Supersymmetric fermions on a graph of six sites and eight bonds

Spinless fermions may not occupy both ends of a bond, and the bonds are 1–2, 1–3, 1–4, 2–3, 2–4, 3–4, 4–5, 5–6. Pᵢ projects on the states with all neighbours of i empty, and H = Σᵢ λᵢ²Pᵢ + Σ λᵢλⱼ(Pᵢc†ᵢcⱼPⱼ + h.c.), the second sum over bonds. Find the lowest eigenvalue E₀, and the particle numbers N at which it occurs, for
  (a) λ = (3, 3, 3, 3, 2, 2)
  (b) λ = (1, 1, 1, 1, 1, 3)
  (c) λ = (1, 1, 1, 3, 1, 1)
  (d) λ = (2, 1, 3, 2, 3, 3)

(a) Q = Σ λᵢcᵢPᵢ has Q² = 0 and QQ† + Q†Q = H. So H ≥ 0, and Q pairs every state of positive energy with one of the other parity. Counting configurations by N gives Witten's index 1 − 6 + 7 = 2, so E₀ = 0. With kets listing the occupied sites, created in ascending order, Q|i⟩ = λᵢ|∅⟩ and
  Q|15⟩ = −2|1⟩ + 3|5⟩; Q|16⟩ = −2|1⟩ + 3|6⟩; Q|25⟩ = −2|2⟩ + 3|5⟩; Q|26⟩ = −2|2⟩ + 3|6⟩; Q|35⟩ = −2|3⟩ + 3|5⟩; Q|36⟩ = −2|3⟩ + 3|6⟩; Q|46⟩ = −2|4⟩ + 3|6⟩
On N = 1 to 2, Q has the ranks 1, 5, whatever the λ, as rescaling each ket by the product of its λᵢ shows. A sector has as many zero-energy states as configurations, minus the ranks of Q into it and out of it. At N = 2 the number of zero-energy states is 7 − 5 = 2, such as |15⟩ − |16⟩ − |25⟩ + |26⟩. On that state Q gives the coefficients −2 + 2 on |1⟩, 2 − 2 on |2⟩, 3 − 3 on |5⟩, −3 + 3 on |6⟩, and Q† finds no free site. All these sums vanish. So E₀ = 0, and it occurs only at N = 2.

(b) Now
  Q|15⟩ = −|1⟩ + |5⟩; Q|16⟩ = −3|1⟩ + |6⟩; Q|25⟩ = −|2⟩ + |5⟩; Q|26⟩ = −3|2⟩ + |6⟩; Q|35⟩ = −|3⟩ + |5⟩; Q|36⟩ = −3|3⟩ + |6⟩; Q|46⟩ = −3|4⟩ + |6⟩
On N = 1 to 2, Q has the ranks 1, 5. At N = 2 the number of zero-energy states is 7 − 5 = 2, such as 3|15⟩ − |16⟩ − 3|25⟩ + |26⟩. On that state Q gives the coefficients −3 + 3 on |1⟩, 3 − 3 on |2⟩, 3 − 3 on |5⟩, −1 + 1 on |6⟩, and Q† finds no free site. All these sums vanish. So E₀ = 0, and it occurs only at N = 2.

(c) Now
  Q|15⟩ = −|1⟩ + |5⟩; Q|16⟩ = −|1⟩ + |6⟩; Q|25⟩ = −|2⟩ + |5⟩; Q|26⟩ = −|2⟩ + |6⟩; Q|35⟩ = −|3⟩ + |5⟩; Q|36⟩ = −|3⟩ + |6⟩; Q|46⟩ = −|4⟩ + 3|6⟩
On N = 1 to 2, Q has the ranks 1, 5. At N = 2 the number of zero-energy states is 7 − 5 = 2, such as |15⟩ − |16⟩ − |25⟩ + |26⟩. On that state Q gives the coefficients −1 + 1 on |1⟩, 1 − 1 on |2⟩, 1 − 1 on |5⟩, −1 + 1 on |6⟩, and Q† finds no free site. All these sums vanish. So E₀ = 0, and it occurs only at N = 2.

(d) Now
  Q|15⟩ = −3|1⟩ + 2|5⟩; Q|16⟩ = −3|1⟩ + 2|6⟩; Q|25⟩ = −3|2⟩ + |5⟩; Q|26⟩ = −3|2⟩ + |6⟩; Q|35⟩ = −3|3⟩ + 3|5⟩; Q|36⟩ = −3|3⟩ + 3|6⟩; Q|46⟩ = −3|4⟩ + 2|6⟩
On N = 1 to 2, Q has the ranks 1, 5. At N = 2 the number of zero-energy states is 7 − 5 = 2, such as |15⟩ − |16⟩ − 2|25⟩ + 2|26⟩. On that state Q gives the coefficients −3 + 3 on |1⟩, 6 − 6 on |2⟩, 2 − 2 on |5⟩, −2 + 2 on |6⟩, and Q† finds no free site. All these sums vanish. So E₀ = 0, and it occurs only at N = 2.